Saturation field of competing exchange on a bond-depleted simple cubic lattice, J = (−1, 1, 1)

Spins 1/2 sit on an infinite simple cubic lattice with 1/6 of its bonds removed. Its 3D cell has eight sites (A1 to A8), and A3(0,0,−1) is A3 shifted by (0,0,−1) cells. Each cell's 20 bonds form three symmetry classes:
class 1, J₁ = −1: A1–A3, A1–A3(0,0,−1), A2–A5, A2–A5(0,0,−1), A4–A8, A4–A8(0,−1,0), A6–A7, A6–A7(0,1,0) (making chains)
class 2, J₂ = 1: A1–A2, A3–A5, A4–A7, A6–A8 (making dimers)
class 3, J₃ = 1: A1–A4, A1–A6(1,−1,0), A2–A7(1,0,0), A2–A8, A3–A7, A3–A8(1,−1,1), A4–A5(−1,0,−1), A5–A6 (making chains)
H = Σ J Sᵢ·Sⱼ − h Σ Sᶻᵢ counts each bond once, with ħ = 1. Bound h*, the least h at which the fully polarized state is a ground state.

Bounds are rounded outwards (lower ones down, upper ones up). Gaps come from the printed bounds.

Let p₁, p₂, p₃ average the singlet projector Π = 1/4 − S·S by class, and n average ν = 1/2 − Sᶻ. A cell's energy exceeds the polarized state's by 8p₁ − 4p₂ − 8p₃ + 8hn. Since 0 ≤ Πᵢⱼ ≤ νᵢ + νⱼ, and the antiferromagnetic couplings sum to 3 at A1, h* ≤ 3.

Give a magnon, or one flipped spin, the amplitudes u = −7, 6, −6, 4, 7, −4, 0, 0 on A1, A2, A3, A4, A5, A6, A7, A8, changing sign with each step along the first axis. A bond's Π is then (Δu)²/2, and by class Σ(Δu)² is 4 × 1² + 4 × 4² = 68, 2 × 4² + 2 × 13² = 370 and 4 × 6² + 4 × 11² = 628. So h* ≥ (−68 + 370 + 628)/(2 × 202) = 465/202 > 2.301.

This optimized state lies below the polarized one for h under its entry, by interval arithmetic.
state | h* ≥
one magnon, with Bloch phases (180°, 0°, 0°) per cell | 2.302
A search for compact bound states of two, three or four magnons found none that beats one magnon.

Spread the coefficients of 8p₁ − 4p₂ − 8p₃ + 8hn over a cluster to make an operator W, perhaps with added terms whose weights cancel over equivalent places. If W ≥ 0, then summing its symmetry copies shows that no state lies below the polarized one, so h* ≤ h. Here are two of 24 clusters tried with tuned weights, each the best trade-off of bound and simplicity in its size range:
I, a class-2 bond with four of its eight neighbours: A1, A2, A4, A8, A7(1,0,0), A6(1,−1,0)
II, a square with four of its twelve neighbours: A1, A2, A5, A3, A4, A6, A7, A8
The table has the best h at which a search by Newton's method certified each, to 0.001, with the number of free weights in brackets.
cluster | sites | equal weights | tuned weights | added pair terms | added three-site terms | gap relative to 2.302 | seconds
I | 6 | 4.663 | 2.338 (1) | none free | none free | 1.6% | 1
II | 8 | 2.303 | none free | none free | none free | 0.043% | 0.5

At h = 2.31, number the sites of II from 1 to 8 and share out these weights evenly:
Π, class 1, total 8: 8 over 1–4, 2–3, 5–8, 6–7
Π, class 2, total −4: −4 over 1–2, 3–4, 5–7, 6–8
Π, class 3, total −8: −8 over 1–5, 2–8, 3–6, 4–7
ν, total 18.48: 18.48 over 1, 2, 3, 4, 5, 6, 7, 8
With 1 to 6 flipped spins, W's lowest levels are 0.0072, 0.22, 0.78, 2.0, 5.4, 9.5, and no other sector of flipped spins goes below the least of them. Interval Cholesky factorization proves W ≥ 0.0072 outside the polarized state, where it vanishes, so h* ≤ 2.31. The table's 2.303 comes from a separate certificate at that h, with equal weights.

The best upper bound is the table's entry for II with equal weights, whose certificate isn't printed. So 2.302 ≤ h* ≤ 2.303. The two sides are only 0.001 apart.